A renormalized lower bound for the spin-1 XYZ chain with rhombic anisotropy

Each site n ∈ ℤ has a spin Sₙ of length 1 (ħ = 1), and

H = Σₙ [−SˣₙSˣₙ₊₁ − 0.5 SʸₙSʸₙ₊₁ − 0.8 SᶻₙSᶻₙ₊₁ − [(Sˣₙ)² − (Sʸₙ)²]].

Bound the ground-state energy per site, e, by consistent marginals that a matrix-product tensor compresses.

Bounds are rounded outwards (lower ones down, upper ones up). Gaps come from the printed numbers.

Take the matrix-product state with A(+) = [[14, 4], [4, 4]], A(0) = [[15, 0], [0, 2]] and A(−) = [[14, −4], [−4, 4]]. On the entries 11, 12, 22 of a symmetric M, its transfer map M → ΣAMAᵀ is [[617, 0, 32], [0, 174, 0], [32, 0, 36]], with leading eigenvalue 618.76. Contracting with the fixed point [[0.948, 0], [0, 0.052]] (shown rounded) on both sides gives ⟨SˣₙSˣₙ₊₁⟩ = 0.9187, ⟨SʸₙSʸₙ₊₁⟩ = −0.0370, ⟨SᶻₙSᶻₙ₊₁⟩ = 0.0674 and ⟨(Sˣₙ)² − (Sʸₙ)²⟩ = 0.6261, so e ≤ −1.5802. Bond dimension χ = 16 gives e ≤ −1.582816. The best product state found has −1.562500, which puts the correlation energy at about 0.020316. Gaps to −1.582816, in brackets below, are fractions of that.

Minimizing the energy over density matrices of a window whose left and right marginals agree gives e ≥ −1.692 on 2 sites (537%), −1.613 on 3 (149%), −1.5928 on 4 (49%) and −1.5867 on 5 (19%), the last in 2 s.

Beyond four sites, keep only ω = (1⊗W⊗1)ρ(1⊗W⊗1)ᵀ, of side 9χ², where W sends the inner spins to the product of their matrices: ++ → [[212, 72], [72, 32]], +0 → [[210, 8], [60, 8]], +− → [[180, −40], [40, 0]], 0+ → [[210, 60], [8, 8]], 00 → [[225, 0], [0, 4]], 0− → [[210, −60], [−8, 8]], −+ → [[180, 40], [−40, 0]], −0 → [[210, −8], [−60, 8]], −− → [[212, −72], [−72, 32]], and so on. If R and L multiply in one more spin's matrix on the right and on the left, the next length's ω′ ⪰ 0 has tr_right ω′ = (1⊗R)ω(1⊗R)ᵀ and tr_left ω′ = (L⊗1)ω(L⊗1)ᵀ. The state is also averaged over the rotation by π about z and the rotation by π about x, which the four-site ρ must respect. The true state meets all these conditions whatever the tensor, so each entry below is a lower bound on e. A column ends when it stalls, closes the gap or grows costly.

sites | side of ρ | the tensor above | a χ = 3 tensor with energy −1.582813
6 | 729 | −1.5860 (16%), 0.3 s | −1.5845 (8.3%), 2 s
8 | 6561 | −1.5859 (15%), 0.4 s | −1.58318 (1.8%), 5 s
12 | 3¹² | −1.5859 (15%), 0.7 s | −1.582850 (0.17%), 9 s
16 | 3¹⁶ | not run | −1.582830 (0.069%), 14 s
24 | 3²⁴ | not run | −1.582829 (0.064%), 29 s

Compression leaves a gap of 0.000013 at best in this table, 299 times smaller than the 0.003884 of five full sites. A random χ = 2 tensor gives −1.5840 (5.8%) on 12 sites, which beats the tensor above there. Altogether −1.582829 ≤ e ≤ −1.582816. The lower bound comes from the table's entry for 24 sites and χ = 3, and the upper from the state with χ = 16, by separate certificates that are not printed.

uncertified mean | optimum on 24 sites, χ = 3 | a trial state of large χ
SˣₙSˣₙ₊₁ | 0.8986 | 0.8987
SʸₙSʸₙ₊₁ | −0.0427 | −0.0427
SᶻₙSᶻₙ₊₁ | 0.0823 | 0.0822
(Sˣₙ)² − (Sʸₙ)² | 0.6397 | 0.6397